Sharing the kinetic energy among the terms of the potential −2/r + 0.25√r + r² + r³

In the continuum in three dimensions, H = −∇² + V(r) (ħ = 1, mass ½), with V(r) = −2/r + 0.25√r + r² + r³. Bound the lowest level E for ℓ = 0, ℓ = 1 and ℓ = 3 by splitting H into four one-term problems. Errors, in brackets, are relative to the kinetic energy.

Bounds are rounded outwards (lower ones down, upper ones up), and the scaled levels ε are rounded down. Errors come from the printed numbers.

Give each term a share x of T = −∇². The lowest level of a sum is at least the sum of the lowest levels, which by scaling are 4ε/x for −2/r, 0.25^(4/5) x^(1/5) ε for 0.25√r, √x ε for r² and x^(3/5) ε for r³. Each ε is the level for coefficients of unit size. It depends on λ, where the centrifugal term is (λ² − ¼)/r². For −1/r, ε = −1/(1 + 2λ)². For r², ε = 2 + 2λ. Validated node counts bound ε from below in the other cases. The best shares make ⟨T⟩ equal in the pieces' own ground states. Next, λ²/r² can have its own shares y, so that a piece's kinetic part is proportional to x(−d²/dr² − 1/(4r²)) + yλ²/r², and its own λ is λ√(y/x). The best y make the pieces agree on ⟨1/r²⟩ too. Moments are uncertified, as is a piece's slack, which is its energy in the true state minus its lowest level. Errors are measured from the middle of the true level's interval.

For ℓ = 0, λ = 0.5, and the true level has 1.4400 < E < 1.4401, ⟨T⟩ ≈ 3.54 and ⟨1/r²⟩ ≈ 5.75. With ε = −0.25, 1.83339, 3 and 3.45056, equal shares give −4.000 + 0.458 + 1.500 + 1.502, or E ≥ −0.54 (56%), and ⟨T⟩ ≈ 16.0, 0.367, 3.00 and 3.60. Shares 0.5341, 0.0149, 0.183 and 0.268 give −1.872 + 0.261 + 1.283 + 1.566, or E ≥ 1.23 (5.9%), with ⟨T⟩ ≈ 3.51, 3.50, 3.51 and 3.51, and ⟨1/r²⟩ ≈ 7.01, 5.33, 4.68 and 4.42. With both kinds of share:
term | x | y | own λ | ε | level | ⟨1/r²⟩ | share of slack
−2/r | 0.373 | 0.7272 | 0.69814 | −0.174151 | −1.8676 | 5.99 | 63%
0.25√r | 0.017 | 0.0118 | 0.41657 | 1.78595 | 0.2608 | 5.98 | under 1%
r² | 0.24 | 0.112 | 0.34157 | 2.68313 | 1.3145 | 5.98 | 8%
r³ | 0.37 | 0.149 | 0.31729 | 2.97924 | 1.6407 | 5.98 | 29%
This sums to E ≥ 1.348 (2.6%), so y removes 56% of the error. The radial function exp(−½(r/b)²) has ⟨H⟩ ≈ 1.5/b² − 2.25676/b + 0.259263√b + 1.5b² + 2.25676b³. At b = 0.664 that is 3.4022 − 3.3987 + 0.2113 + 0.6613 + 0.6607, so E ≤ 1.537 (2.7%). The radial function exp(−½(r/b)^1.6) has ⟨H⟩ ≈ 0.977966/b² − 1.90132/b + 0.286954√b + 2.36128b² + 4.63895b³. At b = 0.527 that is 3.5213 − 3.6078 + 0.2083 + 0.6558 + 0.6790, so E ≤ 1.457 (0.48%).

For ℓ = 1, λ = 1.5, and the true level has 5.96404 < E < 5.96405, ⟨T⟩ ≈ 4.89 and ⟨1/r²⟩ ≈ 1.34. With ε = −0.0625, 2.30049, 5 and 6.19185, equal shares give −1.000 + 0.575 + 2.500 + 2.695, or E ≥ 4.77 (24%), and ⟨T⟩ ≈ 4.00, 0.460, 5.00 and 6.47. Shares 0.226, 0.013, 0.26 and 0.501 give −1.106 + 0.318 + 2.550 + 4.090, or E ≥ 5.85 (2.3%), with ⟨T⟩ ≈ 4.89, 4.90, 4.90 and 4.90, and ⟨1/r²⟩ ≈ 1.63, 1.42, 1.31 and 1.26. With both kinds of share:
term | x | y | own λ | ε | level | ⟨1/r²⟩
−2/r | 0.087 | 0.299 | 2.7808 | −0.0232266 | −1.0679 | 1.35
0.25√r | 0.011 | 0.0144 | 1.7162 | 2.38454 | 0.3192 | 1.34
r² | 0.29 | 0.246 | 1.3815 | 4.76305 | 2.5650 | 1.34
r³ | 0.612 | 0.4406 | 1.2727 | 5.54753 | 4.1319 | 1.34
This sums to E ≥ 5.948 (0.33%), so y removes 86% of the error. The radial function r exp(−½(r/b)^1.9) has ⟨H⟩ ≈ 2.2370047/b² − 1.433023/b + 0.310545√b + 2.79637b² + 5.37099b³. At b = 0.676 that is 4.89523 − 2.11986 + 0.25533 + 1.27787 + 1.65918, so E ≤ 5.9678 (0.077%).

For ℓ = 3, λ = 3.5, and the true level has 13.728713 < E < 13.728714, ⟨T⟩ ≈ 8.77 and ⟨1/r²⟩ ≈ 0.553. With ε = −0.015625, 2.95445, 9 and 12.2734, equal shares give −0.250 + 0.739 + 4.500 + 5.342, or E ≥ 10.33 (39%), and ⟨T⟩ ≈ 1.00, 0.591, 9.00 and 12.8. Shares 0.0844, 0.00857, 0.263 and 0.64403 give −0.7405 + 0.3762 + 4.6155 + 9.4256, or E ≥ 13.676 (0.60%), with ⟨T⟩ ≈ 8.77, 8.78, 8.77 and 8.78, and ⟨1/r²⟩ ≈ 0.627, 0.584, 0.557 and 0.545. With both kinds of share:
term | x | y | own λ | ε | level | ⟨1/r²⟩
−2/r | 0.023 | 0.0993 | 7.2724 | −0.00413836 | −0.71971 | 0.554
0.25√r | 0.0057 | 0.00946 | 4.5090 | 3.2145 | 0.37726 | 0.553
r² | 0.25 | 0.267 | 3.6170 | 9.23408 | 4.61704 | 0.553
r³ | 0.7213 | 0.62424 | 3.2560 | 11.4975 | 9.45090 | 0.554
This sums to E ≥ 13.7254 (0.038%), so y removes 94% of the error. The radial function r³ exp(−½(r/b)^2.1) has ⟨H⟩ ≈ 5.0923677/b² − 1.09303/b + 0.345987√b + 3.978417b² + 8.547388b³. At b = 0.762 that is 8.770206 − 1.434423 + 0.302021 + 2.310044 + 3.781798, so E ≤ 13.72965 (0.011%).